An acceptor in a spherical valence band under uniaxial strain

The Luttinger parameters are γ₁ = 1 and γ₂ = γ₃ = 0.2. With spin-3/2 matrices J, in effective atomic units, H = 0.75p² − 0.2(p·J)² + 0.25J_z² − 1/r. Enclose E, the lowest level with F_z = L_z + J_z = 3/2 and odd parity, in the 3D continuum.

Bounds are rounded outwards (lower ones down, upper ones up). Gaps and percentages come from the printed numbers.

The bands' inverse masses are 0.6 and 1.4. At p = 0 the states J_z = 3/2, 1/2, −1/2, −3/2 have energies 0.5625, 0.0625, 0.0625 and 0.5625, so the lowest edge is E₀ = 0.0625. The kinetic energy is ½p·Gp for a 12×12 matrix G, whose symmetric choice has eigenvalues 0.2 (×4), 1.2 (×6) and 2 (×2). The momenta commute, so 0.4iε_abc J_c can be added to G_ab for free, which makes them 0.6 (×10) and 3 (×2).

The kinetic energy is at least 0.3p², and the sector's lowest Coulomb level has n = 2, so E ≥ −1/(2·0.6·2²) + 0.0625 ≥ −0.1459. From above, the trial function r e^(−λr) with nℓ, m, spin = 2p, 1, 1/2 has ⟨H⟩ = 0.46λ² − 0.5λ + 0.0625, and λ = 0.54 gives E ≤ −0.0733.

To prove E ≥ ε, show that H − ε has no negative eigenvalue. For a share t of the kinetic energy, write H − ε = [t(p² + λ²)/2 − 1/r] + W. The bracket is diagonal in the Sturmians, which are Coulomb functions with the common exponent λ and ⟨1/r⟩ = 1. Its entries are tλn − 1, with n = radial nodes + ℓ + 1, so only the first few are negative. W is a sum of squares ‖Xψ‖². Projecting each Xψ on a few Sturmians can only lower it, and leaves a finite matrix (Bazley–Fox).

Now every square is projected on n ≤ N + 1 and ℓ ≤ max ℓ + 1. The upper bound is Rayleigh–Ritz's on n ≤ N, with its own λ, and both are checked in interval arithmetic.
N | max ℓ | functions | λ | t | lower | upper | gap/binding | seconds, given λ
2 | 1 | 2 | 0.75 | 0.58 | −0.101 | −0.075 | 0.18 | 0.07
3 | 2 | 4 | 0.7 | 0.59 | −0.0895 | −0.0766 | 0.087 | 0.07
4 | 3 | 10 | 0.7 | 0.59 | −0.08666 | −0.0847 | 0.013 | 0.09
6 | 5 | 26 | 0.7 | 0.59 | −0.08590 | −0.08566 | 0.0016 | 0.09
8 | 6 | 46 | 0.7 | 0.59 | −0.085803 | −0.0857595 | 2.9e-4 | 0.08
11 | 7 | 92 | 0.7 | 0.59 | −0.0857763 | −0.0857668 | 6.4e-5 | 0.1
15 | 8 | 148 | 0.7 | 0.59 | −0.0857700 | −0.08576771 | 1.5e-5 | 0.1
21 | 9 | 280 | 0.7 | 0.59 | −0.08576829 | −0.08576781 | 3.2e-6 | 0.3
29 | 11 | 496 | 0.7 | 0.59 | −0.08576793 | −0.08576782 | 7.4e-7 | 0.9
The binding energy obeys 0.14826782 ≤ E₀ − E ≤ 0.14826793, and relative gaps use its lower end. The earlier lower bound falls short of the best upper one by 41% (heaviest mass).

At N = 15 and ε = −0.0857700, W = ½p·(G − 0.59)p + diag(0.50372, 0.00372, 0.00372, 0.50372).

Keeping only the lowest angular momenta, at N = 15 and the same λ, with t searched afresh:
max ℓ | its weight in ψ at N = 29 (uncertified) | lower | upper
1 | 0.97976 | −0.100 | −0.0768
3 | 0.02013 | −0.085823 | −0.085719
5 | 1.1e-4 | −0.0857702 | −0.08576745

The best Ritz function's moments (uncertified), with the first trial's in brackets, are ⟨1/r⟩ ≈ 0.311 (0.270), ⟨r⟩ ≈ 4.09 (4.63), ⟨p²⟩ ≈ 0.400 (0.292), ⟨J_z⟩ ≈ 0.492 (0.500) and ⟨J_z²⟩ ≈ 0.278 (0.250).

Varying the coefficient of J_z²:
coefficient of J_z² | E₀ | binding at least | at most
0 | 0 | 0.19691 | 0.19692
0.125 | 0.03125 | 0.15409 | 0.15410
0.25 | 0.0625 | 0.14826 | 0.14827
0.5 | 0.125 | 0.14422 | 0.14423
1 | 0.25 | 0.14165 | 0.14166

The sector's lowest level of H + gJ_z² is concave in g, and its slope is the mean ⟨J_z²⟩. So the chords between lower bounds at ±g and E ≤ −0.08576782 enclose that mean.
g | lower at g | lower at −g | mean ≥ | ≤
0.07 | −0.06663501 | −0.10579335 | 0.273 | 0.287
0.007 | −0.08382419 | −0.08772013 | 0.2776 | 0.2790
0.0008 | −0.08554537 | −0.08599060 | 0.27806 | 0.27848